A quantum dot of 18 unit cubes in three layers

Layer 1:
· · · ·
· A · ·
B C D ·

Layer 2:
E F G ·
H I J K
L M N O

Layer 3:
· · · ·
· P Q ·
· · R ·

Layers are stacked along z, with x to the right and y up the page. Bound the lowest eigenvalue λ of the continuum −∇² in the union of A to R, with ψ = 0 on its surface. Where is the coarse lower bound's slack?

Bounds are rounded outwards (lower ones down, upper ones up). Gaps come from the printed bounds.

Enlarging the dot lowers λ, so the enclosing 4×3×3 box gives λ ≥ π²(1/16 + 1/9 + 1/9) ≥ 2.810. The ball of the same volume 18, with a radius just under 1.6258, lies lower too (Faber–Krahn), so λ ≥ π²/1.6258² ≥ 3.733. Along a wall-to-wall chord of length ℓ, the kinetic energy is at least π²/ℓ² per unit probability. Summed over the axis-parallel chords through a point, 1/ℓ² is 1/16 + 1/9 + 1/9 = 41/144 in I and N; 1/16 + 1/9 + 1/4 = 61/144 in J, L and M; 1/9 + 1/4 + 1/4 = 11/18 in C; 1/4 + 1/4 + 1/4 = 3/4 in Q; 1/16 + 1/9 + 1 = 169/144 in H; 1/9 + 1/9 + 1 = 11/9 in D, E, F and G; and no less in A, B, K, O, P and R. So λ ≥ 41π²/144 ≥ 2.810.

A plane section, which costs at least its own lowest level (certified separately), can replace two of the chords. Each cube then pays for its section and for the chord normal to it.

normal | sections and their lower bounds | a cheapest cube | λ ≥
x | ACFIMP 4.31; DGJNQR 4.47; BEHL 9.35; KO 12.33 | I: 4.31 + π²/16 | 4.92
y | BCDLMNOR 3.35; AHIJKPQ 4.14; EFG 10.96 | L: 3.35 + π²/9 | 4.44
z | EFGHIJKLMNO 1.94; ABCD 8.10; PQR 9.58 | I: 1.94 + π²/9 | 3.03

The inscribed 3×3×1 box EFGHIJLMN gives λ ≤ 11π²/9 ≤ 12.07. A better trial state mixes the normalized ground states of four boxes, each extended by zero: u₁ on EFGHIJLMN (3×3×1, level 12.07), u₂ on BCDLMN (3×1×2, level 13.44), u₃ on ACIM (1×2×2, level 14.81) and u₄ on IJPQ (2×1×2, level 14.81). Where they overlap, (∫uᵢuⱼ, ∫∇uᵢ·∇uⱼ) is (0.214, 1.01) for u₁u₂; (0.348, 1.63) for u₁u₃ and u₁u₄; (0.429, 2.60) for u₂u₃; (0.114, 0.283) for u₃u₄. These are rounded to the safe side, and ψ = 10u₁ + 5u₂ + 6u₃ + 4u₄ has ∫ψ² ≥ 299.212 and ∫|∇ψ|² ≤ 2909.704, so λ ≤ 9.725.

Hersch's method gives each shared face its own number p, and adds p∫ψ² over that face to the energy on one side and −p∫ψ² on the other, which changes nothing in total. Each cube then separates into intervals with these Robin coefficients at their ends (∞ at walls), and λ is at least the lowest cube's level. The table gives each interval's two coefficients and its ground state, with rounded constants and coordinates measured within the cube, and adds up the exact levels, each rounded down.

cube | x ends: ground state | y | z | level ≥
A | (∞, ∞): sin(πx) | (−0.9, ∞): sin(0.542(1−y)) | (∞, −2): sinh(1.92z) | 9.86 + 0.29 − 3.67 = 6.48
B | (∞, −1.8): sinh(1.68x) | (∞, ∞): sin(πy) | (∞, −1.2): sinh(0.790z) | −2.82 + 9.86 − 0.63 = 6.41
C | (1.8, 1.1): cos(1.51x − 0.87) | (∞, 0.9): sin(1.99y) | (∞, −0.9): sin(0.542z) | 2.26 + 3.97 + 0.29 = 6.52
D | (−1.1, ∞): sinh(0.553(1−x)) | (∞, ∞): sin(πy) | (∞, −1.8): sinh(1.68z) | −0.31 + 9.86 − 2.82 = 6.73
E | (∞, −1.5): sinh(1.29x) | (−1.5, ∞): sinh(1.29(1−y)) | (∞, ∞): sin(πz) | −1.66 − 1.66 + 9.86 = 6.54
F | (1.5, 0.3): cos(1.16x − 0.91) | (−2.2, ∞): sinh(2.14(1−y)) | (∞, ∞): sin(πz) | 1.35 − 4.58 + 9.86 = 6.63
G | (−0.3, ∞): sin(1.35(1−x)) | (−2.3, ∞): sinh(2.25(1−y)) | (∞, ∞): sin(πz) | 1.82 − 5.06 + 9.86 = 6.62
H | (∞, −2): sinh(1.92x) | (−0.3, 1.5): sin(0.728(1−y) + 0.45) | (∞, ∞): sin(πz) | −3.67 + 0.53 + 9.86 = 6.72
I | (2, 0.4): sin(1.30x + 0.57) | (0.4, 2.2): sin(1.32(1−y) + 0.54) | (2, 2.1): cos(1.74z − 0.86) | 1.67 + 1.75 + 3.01 = 6.43
J | (−0.4, 2.5): sin(0.797(1−x) + 0.31) | (−0.1, 2.3): sin(1.05(1−y) + 0.43) | (∞, 1.5): sin(2.17z) | 0.63 + 1.09 + 4.72 = 6.44
K | (−2.5, ∞): sinh(2.46(1−x)) | (0.1, ∞): sin(1.63(1−y)) | (∞, ∞): sin(πz) | −6.08 + 2.66 + 9.86 = 6.44
L | (∞, −1.3): sinh(0.978x) | (∞, 0.3): sin(1.74y) | (1.2, ∞): sin(2.09(1−z)) | −0.96 + 3.03 + 4.37 = 6.44
M | (1.3, 0): cos(0.943(1−x)) | (∞, −0.4): sin(1.26y) | (0.9, ∞): sin(1.99(1−z)) | 0.88 + 1.59 + 3.97 = 6.44
N | (0, 2.4): cos(1.13x) | (∞, 0.1): sin(1.63y) | (1.8, 1.7): cos(1.64z − 0.83) | 1.27 + 2.66 + 2.67 = 6.60
O | (−2.4, ∞): sinh(2.36(1−x)) | (∞, −0.1): sin(1.50y) | (∞, ∞): sin(πz) | −5.56 + 2.26 + 9.86 = 6.56
P | (∞, −0.7): sin(0.921x) | (∞, ∞): sin(πy) | (−2.1, ∞): sinh(2.03(1−z)) | 0.84 + 9.86 − 4.12 = 6.58
Q | (0.7, ∞): sin(1.92(1−x)) | (1.3, ∞): sin(2.12(1−y)) | (−1.5, ∞): sinh(1.29(1−z)) | 3.68 + 4.49 − 1.66 = 6.51
R | (∞, ∞): sin(πx) | (∞, −1.3): sinh(0.978y) | (−1.7, ∞): sinh(1.55(1−z)) | 9.86 − 0.96 − 2.42 = 6.48

Hence λ ≥ 6.41, set by B, which beats the planes' 4.92. Subdividing tightens this. Each row below uses the optimal p on its grid for the lower bound, and Rayleigh–Ritz with piecewise triquadratic functions for the upper one. Graded parts grow as 1:3:5 from both ends.

parts per side | numbers p | functions | lower | upper | gap/upper | time
1 | 27 | 55 | 6.50 | 7.90 | 18% | 8 ms
2 equal | 324 | 759 | 6.79 | 7.71 | 12% | 40 ms
4 equal | 3024 | 7567 | 7.15 | 7.62 | 6.2% | 0.5 s
4 graded | 3024 | 7567 | 7.27 | 7.58 | 4.1% | 0.6 s
6 graded | 10692 | 27335 | 7.40 | 7.56 | 2.1% | 7.8 s

With undivided cubes, the best p makes all 18 levels equal, and their Lagrange multipliers act as probabilities. On the best trial state the 18 inequalities have a total slack of 7.56 − 6.50 ≈ 1.1. The shares, uncertified, are:

cube | multiplier | trial probability | slack
I | 26.7% | 27.3% | 32.8%
J | 16.3% | 17.0% | 13.2%
M | 13.9% | 16.2% | 10.0%
N | 12.3% | 12.2% | 16.3%
C | 6.7% | 6.0% | 5.8%
Q | 5.1% | 4.0% | 4.5%
A | 3.3% | 2.9% | 3.5%
P | 2.9% | 2.4% | 3.1%
H | 2.2% | 2.2% | 1.3%
L | 2.0% | 2.2% | 2.5%
F | 1.9% | 1.8% | 0.7%
R | 1.8% | 1.4% | 1.7%
D | 1.7% | 1.4% | 2.3%
G | 0.9% | 0.9% | 0.6%
B | 0.8% | 0.7% | 0.9%
K | 0.7% | 0.6% | 0.5%
O | 0.6% | 0.6% | 0.3%
E | 0.2% | 0.2% | <0.1%